Slowest relaxation of a stirred mixture of 3 species

N particles react by
2A ⇌ 2C, k = 1 forward, 4 back
A + B ⇌ A + C, k = 2 forward, 2 back
2B ⇌ B + C, k = 1 forward, 1 back
at rates k·nn′/N, or k·n(n − 1)/N for like reactants. Bound the master equation's least nonzero decay rate Δ, over all compositions, as N → ∞.

All bounds are rounded outwards (lower ones down, upper ones up). The percentage width comes from the printed bounds.

Write dp/dt = −Hp/N. Detailed balance holds at A:B:C = 2:1:1, so H is similar to a sum of positive terms hᵢⱼ, one for each pair of particles. Two particles: H = [[2,−8], [−2,8]] on AA,CC; H = [[2,−2], [−2,2]] on AB,AC; H = [[2,−1], [−2,1]] on BB,BC. So a pair term has norm 10.

Upper bounds. The fractions obey a′ = −2a² + 8c², b′ = −2ab + 2ac − b² + bc, c′ = 2a² + 2ab − 2ac + b² − bc − 8c². Near an equilibrium, linear observables are eigenfunctions up to an error of order 1/√N, so each nonzero eigenvalue x of the linearized dynamics is at least Δ. Its matrix is minus the Jacobian. For example, by composition A:B:C,
2:1:1 has [[8,0,−16], [0,5,−5], [−8,−5,21]]/4, x(2x² − 17x + 20) = 0, so Δ ≤ (17 − √129)/4 ≤ 1.4106.

Lower bounds. H² sums products of pair terms that coincide (≥ 0), share one particle (T) or are disjoint (R ≥ 0). If T + tR ≥ κH for n particles and some fixed t, averaging over the n-subsets of N particles gives T + tR(n − 3)/(N − 3) ≥ κH(N − 2)/(n − 2). For large N the left side is at most H², so Δ ≥ κ/(n − 2). For n = 3, κ is the least generalized eigenvalue away from the zero mode. On the classes of connected states on which H acts:
AAA,ABB,ABC,ACC: H = [[6,0,0,−8], [0,6,−3,0], [0,−6,5,−4], [−6,0,−2,12]], T = [[24,0,16,−64], [0,32,−22,12], [24,−44,32,−52], [−48,12,−26,104]], 3κ³ − 34κ² + 6κ + 456 = 0, κ = −3.169
AAB,AAC,BBB,BBC,BCC,CCC: H = [[6,−4,0,0,−8,0], [−4,6,0,0,0,−24], [0,0,6,−2,0,0], [0,0,−6,4,−2,0], [−2,0,0,−2,10,0], [0,−2,0,0,0,24]], T = [[32,−32,0,16,−48,96], [−32,64,0,0,32,−480], [0,0,30,−14,4,0], [4,0,−42,20,−22,0], [−12,8,12,−22,34,0], [8,−40,0,0,0,384]], κ⁵ − 26κ⁴ + 153κ³ + 220κ² − 3216κ + 4608 = 0, κ = −4.299
That proves nothing.
For n = 4, t = 1, κ is the least generalized eigenvalue away from the zero mode. On the classes of connected states on which H acts:
the 9 states connected to AAAA: κ = −3.045
AAAB,AAAC,ABBB,ABBC,ABCC,ACCC: H = [[12,−6,0,0,−8,0], [−6,12,0,0,0,−24], [0,0,12,−4,0,0], [0,0,−12,10,−6,0], [−6,0,0,−6,16,−6], [0,−6,0,0,−2,30]], T + R = [[144,−120,0,48,−144,192], [−120,240,0,0,96,−768], [0,0,150,−74,24,0], [36,0,−222,148,−134,36], [−108,72,72,−134,242,−252], [48,−192,0,12,−84,792]], 42κ⁵ − 2627κ⁴ + 54723κ³ − 421992κ² + 532144κ + 4022784 = 0, κ = −2.249
That proves nothing.

Lower bounds on Δ as n grows. Knabe's version uses only the n-particle gap ε and the pair term's norm, and the other columns are κ/(n − 2):
n | largest matrix | gap ε of H ≥ | Knabe (ε − 10)/(n − 2) | t = 0 | t = 1 | t = 100 | seconds
3 | 6 | 1.267 | none | fails (≈ −4.3) | fails (≈ −4.3) | fails (≈ −4.3) | 0.01
4 | 9 | 2.797 | none | fails (≈ −2.3) | fails (≈ −1.5) | 1.15 | 0.02
5 | 12 | 4.467 | none | fails (≈ −1.4) | fails (≈ −0.43) | 1.369 | 0.02
7 | 20 | 7.599 | none | fails (≈ −0.47) | 0.417 | 1.390 | 0.02
10 | 36 | 11.92 | 6/25 | 0.0933 | 0.824 | 1.399 | 0.03
15 | 72 | 19.02 | 0.693 | 0.482 | 1.06 | 1.4039 | 0.06
25 | 182 | 33.15 | 1.00 | 0.765 | 1.21 | 1.4069 | 0.2

So 1.4069 ≤ Δ ≤ 1.4106, a width of 0.26% of the upper bound. A worst state (uncertified) at n = 25, t = 100 has mean composition 49:27:24%, against 50:25:25% for the best equilibrium above.